Enclosing the natural occupation numbers of HPF⁺

HPF⁺ lies in the yz plane, with z pointing from P to F and H on the +y side. It has P–H = 1.45 Å, P–F = 1.55 Å and ∠HPF = 97°. Ĥ is the Coulomb Hamiltonian of 12 electrons (12 more are frozen) in 9 orbitals: 6a′² 7a′² 8a′² 2a″² 9a′² 10a′² of Hartree–Fock (RHF) in cc-pVDZ, and the 3 virtual combinations closest to the STO-3G space. Its rounded integrals define a finite-basis problem, not the continuum one. Energies are in mEh, with totals counted from E(RHF) = −440.408 Eh. The Fock levels are 6a′ −1938 (87% on F), 7a′ −1167 (48% on P), 8a′ −1010 (80% on F), 2a″ −974 (92% on F), 9a′ −948 (51% on F), 10a′ −742 (67% on P), 3a″ −250 (92% on P), 11a′ 29 (73% on P) and 12a′ 120 (52% on P). Percentages are uncertified weights of orbitals on atoms and, below, of vectors in excitations i → a of the RHF determinant (only the largest are listed).

ψ is the lowest of 1316 ¹A′ states (in Cs), and n₁ ≥ … ≥ n₉ are the eigenvalues of its spin-summed one-electron density matrix. Given sharp floors L under its energy and β under the next level, bound them from the energies E and occupations of trial states φ: Ritz vectors in the Hartree–Fock determinant's Krylov spaces. Bounds are rounded outwards. Widths are taken from the printed bounds; other table entries, intermediate steps and diagnostics use unrounded values.

As an exception, sums of occupations come from their rounded bounds. The margin (±) from Weyl's inequality is rounded up.

The second ¹A′ level (58% 2a″ → 3a″), rounded down, is β = 285. A verified Cholesky factorization of Ĥ − β plus a rank-one term proves that only ψ lies below it (this step needs the whole matrix, and is not timed below). A converged Temple bound gives L ≈ −63.539493. By Eckart, the angle between φ and ψ has sin²θ ≤ (E − L)/(β − L). Half of any orbital's occupation is a probability, sin²α, and no measurement separates two states by more than their angle, so α moves by at most θ. By min–max this holds for each n_k.

Krylov 4 lies 2.5067 above L, so θ ≤ arcsin √(2.5067/348.539) ≈ 0.08491. Its n₇ = 0.0330 has α = 0.1289, so ψ's lies between 2 sin²(0.1289 − θ) and 2 sin²(0.1289 + θ), in [0.003, 0.091]. Its n₆ = 1.9695 has α = 1.4469, so ψ's lies between 2 sin²(1.4469 − θ) and 2 sin²(1.4469 + θ), in [1.914, 1.997]. Weyl's inequality with the trace distance gives only n₇ = 0.0330 ± 0.170, which does not even prove it positive. The last column divides by the uncertified true n₇ = 0.0485.
φ | dimension | ms to find φ | E − L | θ ≤ | true θ (uncertified) | n₆ of φ | of ψ | n₇ of φ | of ψ | width/n₇
RHF | 1 | <0.1 | 63.5 | 0.442 | 0.24 | 2 | [1.635, 2] | 0 | [0, 0.365] | 7.5
Krylov 2 | 2 | 8 | 14.2 | 0.204 | 0.13 | 1.9796 | [1.820, 2] | 0.0246 | [0, 0.192] | 4.0
Krylov 4 | 4 | 16 | 2.51 | 0.0850 | 0.067 | 1.9695 | [1.914, 1.997] | 0.0330 | [0.003, 0.091] | 1.8
Krylov 6 | 6 | 23 | 0.866 | 0.0499 | 0.041 | 1.9624 | [1.930, 1.985] | 0.0414 | [0.017, 0.075] | 1.2
Krylov 8 | 8 | 30 | 0.299 | 0.0294 | 0.024 | 1.9582 | [1.939, 1.974] | 0.0461 | [0.030, 0.066] | 0.74
Krylov 12 | 12 | 44 | 0.0200 | 0.00758 | 0.0052 | 1.9567 | [1.9521, 1.9610] | 0.0485 | [0.0439, 0.0534] | 0.20
Krylov 16 | 16 | 58 | 0.00111 | 0.00179 | 0.0012 | 1.9568 | [1.9557, 1.9579] | 0.0485 | [0.0474, 0.0497] | 0.047

With Krylov 16's θ ≤ 0.00179:
occupation | φ's natural orbital | in φ | α | in ψ
n₁ | 86% 6a′ | 1.9997 | 1.5596 | [1.99966, 1.99983]
n₂ | 81% 8a′ | 1.9980 | 1.5391 | [1.99776, 1.99822]
n₃ | 86% 7a′ | 1.9828 | 1.4779 | [1.9821, 1.9835]
n₄ | 100% 2a″ | 1.9815 | 1.4746 | [1.9808, 1.9823]
n₅ | 57% 9a′ | 1.9738 | 1.4560 | [1.9729, 1.9746]
n₆ | 72% 10a′ | 1.9568 | 1.4233 | [1.9557, 1.9579]
n₇ | 100% 3a″ | 0.0485 | 0.1564 | [0.0474, 0.0497]
n₈ | 100% 11a′ | 0.0300 | 0.1229 | [0.0291, 0.0310]
n₉ | 100% 12a′ | 0.0287 | 0.1202 | [0.0279, 0.0297]

The weak occupations, from n₇ on, add up to [0.1044, 0.1104], while 12 less the others gives [0.1036, 0.1111]. Between 0.02 and 1.98, a common rule for choosing active orbitals, lie n₅ to n₉, and provably no others. Lowering L by 0.1 would widen n₇ to [0.038, 0.060], by 1 to [0.021, 0.087] and by 10 to [0, 0.203].

Varying P–F, with new orbitals, Krylov 16 gives:
P–F | E − L | β − L | θ ≤ | n₆ of φ | of ψ | n₇ of φ | of ψ
1.30 Å | 0.000879 | 396 | 0.00149 | 1.9636 (10a′) | [1.9628, 1.9645] | 0.0387 (3a″) | [0.0378, 0.0396]
1.55 Å | 0.00111 | 349 | 0.00179 | 1.9568 (10a′) | [1.9557, 1.9579] | 0.0485 (3a″) | [0.0474, 0.0497]
1.80 Å | 0.00859 | 221 | 0.00624 | 1.9380 (9a′) | [1.9336, 1.9423] | 0.0608 (3a″) | [0.0566, 0.0652]
2.10 Å | 0.0679 | 117 | 0.0241 | 1.8636 (10a′) | [1.838, 1.887] | 0.1402 (11a′) | [0.116, 0.166]
2.50 Å | 0.409 | 49 | 0.0915 | 1.6672 (10a′) | [1.520, 1.792] | 0.3358 (11a′) | [0.210, 0.483]

So n₇ rises at each step from 1.30 Å to 2.50 Å.